An infinite chain with unequal bonds of TlAs, with a cell of 11.2 bohr and model ions

The chain runs along x with period a = 11.2 bohr, and each cell holds Tl at (0, 0, 0) and As at (0.4, 0, 0), given as (x/a, y, z) with y and z in bohr. The atoms are clamped model ions, with Z = 3, r_c = 1.15 for Tl, and Z = 5, r_c = 0.9 for As. They repel as point charges, and attract an electron by −Z[erf(2r/r_c + 2) + erf(2r/r_c − 2)]/2r. Electrons, N = 8 per cell, move in all of three-dimensional space with kinetic energy p²/2 and repulsion 1/r (atomic units). Bound the ground-state energy per cell, e, in the limit of long periodic supercells. Then do the same for a second geometry (zigzag chain), with N = 8. That chain runs along x with period a = 8.4 bohr, and each cell holds Tl at (0, 1.25, 0) and As at (1/2, −1.25, 0), given as (x/a, y, z) with y and z in bohr.

Bounds are rounded outwards (lower ones down, upper ones up). Gaps, percentages and bounds on energy differences come from the printed numbers.

From below. Replace the repulsion by erf(r/s)/r with s = 1.9, which is smaller and has a positive Fourier transform. Its energy then lies above its tangent at any reference charge (Onsager). Neutralize each ion by Gaussian clouds ∝ exp(−r²/w²), with the charges Tl 1.6 (w = 2.3) + 1.4 (w = 3.3); As 5 (w = 1.7). The electrons become independent, and a cloud of charge q adds q erf(r/√(w² + s²))/r to its ion's potential, which makes it short-ranged:

r | 0.6 | 1 | 2 | 4 | 5
Tl | 0.57 | −0.080 | −0.57 | −0.071 | −0.023
As | 0.73 | −1.0 | −0.67 | −0.033 | −0.0055

The constants per cell are −N/(s√π) = −2.376 for the electrons' self-energy, −5.774 for the clouds', and 0.347 from the leftover repulsions Σqq′ erfc(d/√(w² + w′² + s²))/d between sites at distance d. They come from these pairs, at unrounded d:

pair | d | number per cell | energy
Tl–As | 4.480 | 1 | 0.317
Tl–As | 6.720 | 1 | 0.030
others | – | – | 0.0004

Neumann walls can only lower the levels, so cut space at a centred tube of cross-section 12 × 12. Outside it the potential exceeds −0.0080, so nothing there lies below the Fermi level, −0.117. Each screened ion's potential is negative from the walls on, so adding its mirror images lowers the potential inside and makes it periodic. Those bands are certified with 4363 cosine and plane waves, where a Schur complement for the others costs 0.0017, and on 13 k-points, where concavity in k costs 0.0019. With both allowances they sum to at least −1.971, and the occupied ones, with all but the farthest waves' part of that complement, are:

band | parity | near k = 0 | sampled range | electrons | energy
1 | even in y, even in z | −0.509 | −0.509 to −0.508 | 2 | −1.018
2 | even in y, even in z | −0.219 | −0.246 to −0.219 | 2 | −0.467
3 | even in y, even in z | −0.130 | −0.130 to −0.053 | 0.62 | −0.078
4 | even in y, odd in z | −0.122 | −0.122 to −0.116 | 1.69 | −0.203
5 | odd in y, even in z | −0.122 | −0.122 to −0.116 | 1.69 | −0.203
The energies total −1.969. Concavity, the farthest waves and rounding take off another 0.002.

From above. Take Bloch orbitals that vanish on the walls (3756 waves, periodic parts frozen around each of 5 k-points). Confining the electric field to the tube can only raise its energy (Thomson), which bounds the electrostatics by an Ewald sum over mirror images, whose cores only repel. The freezing damps exchange at separation r by no more than a factor 1 − (r/30)², and what lies beyond is negative and dropped.

trial state | kinetic | ions and Hartree ≤ | exchange ≤ | e ≤ | time
unpolarized | 2.629 | −8.682 | −1.789 | −7.84 | 5 s

The lower bound depends on the clouds as follows, each with its own s. The sums list the three constants in the order above, and gaps are relative to the trial state's exchange energy.

clouds | s | constants + bands | e ≥ | gap to −7.84, over 1.789 | time
points (w = 0) | 2.7 | −1.672 − 7.105 + 0.064 − 2.016 | −10.73 | 162% | 17 s
Tl 3 (w = 2.7); As 5 (w = 1.7) | 1.9 | −2.376 − 5.793 + 0.318 − 1.922 | −9.78 | 108% | 24 s
Tl 1.6 (w = 2.3) + 1.4 (w = 3.3); As 5 (w = 1.7) | 1.9 | −2.376 − 5.774 + 0.347 − 1.971 | −9.78 | 108% | 14 s

At fixed clouds, s trades two losses, measured here in the best trial state: the dropped repulsion erfc(r/s)/r, mirror images included, and the energy of the density's fluctuations about its mean.

s | dropped repulsion | fluctuations | constants + bands | e ≥
0.85 | 0.161 | 3.66 | −5.310 − 6.809 + 0.226 − 0.444 | −12.34
1.3 | 0.374 | 1.96 | −3.472 − 6.399 + 0.265 − 0.836 | −10.45
1.9 | 0.775 | 1.05 | −2.376 − 5.774 + 0.347 − 1.971 | −9.78
2.4 | 1.17 | 0.699 | −1.881 − 5.260 + 0.444 − 3.309 | −10.01
2.8 | 1.51 | 0.528 | −1.612 − 4.877 + 0.538 − 4.438 | −10.39

The walls can also be moved in. The spreads are the electrons' uncertified rms y and z.

tube | potential outside ≥ | e ≥ (Neumann) | spread | e ≤ (Dirichlet) | spread
7 × 7 | −0.20 | −10.22 | some at the floor | −7.34 | 1.27, 1.20
10 × 10 | −0.029 | −9.81 | 1.59, 1.58 | −7.79 | 1.46, 1.46
12 × 12 | −0.0080 | −9.78 | 1.56, 1.56 | −7.84 | 1.52, 1.52

So −9.78 ≤ e ≤ −7.84, a gap of 0.243 per electron. Per cell it is 108% of the trial exchange energy and 25% of the upper bound's size. Narrowing the tube to 7 × 7 costs 0.44 below and 0.50 above, and there the proved floor outside, which is not sharp, limits the Fermi level. At s = 1.9 the two losses make up 39.9% and 54.1% of the gap, and the band sum's allowances 0.2%, which leaves 5.8% for the rest.

The second chain. With s = 1.9 and the clouds Tl 1.6 (w = 2.7) + 1.4 (w = 2.8); As 5 (w = 1.7), the pair terms include 0.400 from 2 Tl–As at 4.888 and 0.006 from 1 Tl–Tl at 8.400. In a tube of 15 × 12, the floor outside is −0.0063 and the bands fill to −0.111:

band | parity | near k = 0 | sampled range | electrons | energy
1 | even in z | −0.519 | −0.519 to −0.508 | 2 | −1.027
2 | even in z | −0.207 | −0.285 to −0.207 | 2 | −0.501
3 | even in z | −0.181 | −0.181 to −0.145 | 2 | −0.325
4 | odd in z | −0.134 | −0.134 to −0.111 | 2 | −0.247
The energies total −2.100. Concavity, the farthest waves and rounding take off another 0.003.

trial state | kinetic | ions and Hartree ≤ | exchange ≤ | e ≤ | time
unpolarized | 2.653 | −8.710 | −1.892 | −7.94 | 2 s

clouds | s | constants + bands | e ≥ | gap to −7.94, over 1.892 | time
points (w = 0) | 2.6 | −1.736 − 7.378 + 0.048 − 1.719 | −10.79 | 151% | 7 s
Tl 3 (w = 2.7); As 5 (w = 1.7) | 1.9 | −2.376 − 5.793 + 0.391 − 2.071 | −9.85 | 101% | 7 s
Tl 1.6 (w = 2.7) + 1.4 (w = 2.8); As 5 (w = 1.7) | 1.9 | −2.376 − 5.777 + 0.406 − 2.103 | −9.85 | 101% | 7 s

s | dropped repulsion | fluctuations | constants + bands | e ≥
0.85 | 0.169 | 3.56 | −5.310 − 6.808 + 0.240 − 0.454 | −12.34
1.3 | 0.396 | 1.87 | −3.472 − 6.400 + 0.294 − 0.869 | −10.45
1.9 | 0.826 | 0.977 | −2.376 − 5.777 + 0.406 − 2.103 | −9.85
2.4 | 1.26 | 0.631 | −1.881 − 5.264 + 0.538 − 3.488 | −10.10
2.8 | 1.64 | 0.467 | −1.612 − 4.882 + 0.668 − 4.660 | −10.49

tube | potential outside ≥ | e ≥ (Neumann) | spread | e ≤ (Dirichlet) | spread
10 × 7 | −0.20 | −10.14 | some at the floor | −7.58 | 1.82, 1.24
13 × 10 | −0.027 | −9.87 | 1.80, 1.56 | −7.91 | 1.84, 1.49
15 × 12 | −0.0063 | −9.85 | 1.78, 1.54 | −7.94 | 1.87, 1.55

So −9.85 ≤ e ≤ −7.94, a gap of 0.239 per electron. Per formula unit, the second energy minus the first lies between −2.01 and 1.84, though the upper bounds alone differ by −0.10.